Freezing one spin at a time: a lower bound for an 11-site piece of the triangular lattice in the attractive Hubbard model

The sites, with one orbital each, lie on a triangular grid:

 1   2   3       4
       5   6   7   8
             9  10  11

The 17 nearest-neighbour bonds are 1–2–3, 5–6–7–8, 9–10–11, 2–5, 3–5, 3–6, 4–7, 4–8, 6–9, 7–9, 7–10, 8–10 and 8–11. The Hamiltonian is H = −t Σ hᵢⱼ + U Σ nᵢ↑nᵢ↓, where hᵢⱼ = Σσ (c†ᵢσ cⱼσ + h.c.) hops along a bond. Here t = −1 and U = −4, so energies are in units of |t|.

We bound E₀, the lowest energy of this finite lattice model with 10 electrons, from below using only 11×11 matrices.

Bounds are rounded outwards (lower ones down, upper ones up), unless marked “about”. Gaps and percentages come from the printed numbers.

The one-electron levels are −2.169, −1.618, −1.548, −1.250, −1, −0.751, 0.410, 0.618, 1.185, 2.584 and 3.538, so 10 free electrons close a shell below a gap of 0.249. Minimizing the one-body part and the interaction separately gives about −35.17. From above, the best determinant found gives −26.480 and a Lanczos vector of spin 0 over 213,444 determinants gives E₀ ≤ −27.924, a correlation energy of 1.444.

Every multiplet has a state with five electrons of each spin. Write H = H↑ + H↓, where H↑ has the up spins' one-body terms and half of the interaction. The down electrons don't move in H↑ (a Falicov–Kimball model), so its minimum is found by freezing them on five sites, lowering those by 2, and filling the lowest five levels. H↓ has the same minimum. There are 462 patterns, in 336 symmetry classes, and all were bounded in interval arithmetic in 0.01 s. These are the lowest eight and the highest two. A bond is cut if just one of its ends holds a frozen electron.

frozen on | equivalent patterns | bonds cut | moving electrons there | energy ≥
{3, 5, 7, 8, 10} | 1 | 11 | 3.86 | −14.4335
{3, 5, 7, 8, 9} | 1 | 12 | 3.88 | −14.4206
{2, 3, 7, 8, 9} | 2 | 12 | 3.90 | −14.3313
{2, 6, 7, 8, 10} | 1 | 12 | 3.96 | −14.3312
{2, 3, 7, 8, 10} | 2 | 11 | 3.87 | −14.2376
{3, 5, 8, 9, 10} | 1 | 11 | 3.85 | −14.2348
{3, 5, 7, 8, 11} | 1 | 11 | 3.85 | −14.2348
{3, 5, 7, 10, 11} | 1 | 11 | 3.86 | −14.2159
{1, 2, 3, 5, 6} | 1 | 2 | 3.30 | −13.0423
{1, 2, 3, 4, 11} | 2 | 7 | 3.43 | −13.0081

With {3, 5, 7, 8, 10} frozen, the filled levels are −3.528, −3.303, −3, −2.603 and −2, and the next is −0.913. Before rounding, the filled levels add up to the table's first energy, so E₀ ≥ 2×(−14.4335) = −28.8670. That closes 87% of the distance from −35.17 to the upper bound and leaves 65% of the correlation energy.

Nothing yet makes the frozen and the moving electrons share one density, as the two spins do at Sᶻ = 0 in any multiplet. Adding Σ wᵢ(nᵢ↑ − nᵢ↓) to H↑ and subtracting it from H↓ leaves H unchanged, and keeps the halves mirror images. A moving electron now pays wᵢ and a frozen one −wᵢ. The table gives mean densities per spin and site for the pattern above, each rounded on its own, and tuned values of w, with w₁ = 0.

equivalent sites | frozen | moving | trial state | w
1 | 0 | 0.03 | 0.08 | 0
2 | 0 | 0.21 | 0.43 | −0.7
3, 5 | 1 | 0.78 | 0.62 | −0.92
4 | 0 | 0.22 | 0.31 | −0.51
6 | 0 | 0.21 | 0.34 | −0.69
7 | 1 | 0.78 | 0.67 | −1.02
8 | 1 | 0.78 | 0.67 | −0.99
9 | 0 | 0.24 | 0.46 | −0.72
10 | 1 | 0.76 | 0.53 | −0.78
11 | 0 | 0.22 | 0.27 | −0.56

lowest patterns now | bonds cut | filled levels' sum ≥ | Σw over the pattern | energy ≥
{3, 4, 5, 7, 10} | 11 | −18.2979 | −4.15 | −14.1479
{3, 5, 7, 8, 9} | 12 | −18.7172 | −4.57 | −14.1472
{3, 5, 7, 10, 11} | 11 | −18.3463 | −4.2 | −14.1463
{2, 4, 6, 8, 10} | 13 | −17.8162 | −3.67 | −14.1462
{1, 4, 6, 8, 10} | 11 | −17.1157 | −2.97 | −14.1457
{2, 3, 7, 8, 9} | 12 | −18.4955 | −4.35 | −14.1455

So E₀ ≥ 2×(−14.1479) = −28.2958, and the gap shrinks by 61%, to 26% of the correlation energy. For other U and electron numbers N the same steps give:

U | N | a lowest pattern at w = 0 | bonds cut | E₀ ≥ | with tuned w | E₀ ≤ (determinant)
0.5 | 10 | {1, 2, 4, 6, 11} | 10 | −14.392 | −14.027 | −13.926
2 | 10 | {1, 2, 4, 6, 11} | 10 | −12.445 | −11.680 | −10.668
4 | 10 | {1, 2, 4, 6, 11} | 10 | −10.603 | −9.659 | −7.316
8 | 10 | {1, 3, 4, 5, 11} | 9 | −8.811 | −7.865 | −5.016
16 | 10 | {1, 3, 4, 5, 11} | 9 | −7.522 | −6.728 | −4.086
−4 | 4 | {6, 8} | 8 | −12.305 | −12.022 | −11.076
−4 | 6 | {2, 7, 8} | 10 | −18.085 | −17.649 | −16.360
−4 | 8 | {2, 7, 8, 9} | 11 | −23.688 | −23.134 | −21.579
−4 | 12 | {2, 3, 6, 7, 8, 10} | 11 | −33.556 | −33.074 | −31.131
−4 | 14 | {1, 3, 5, 7, 8, 9, 11} | 13 | −37.444 | −37.159 | −35.112
−4 | 16 | {1, 3, 4, 5, 7, 9, 10, 11} | 11 | −40.794 | −40.416 | −38.809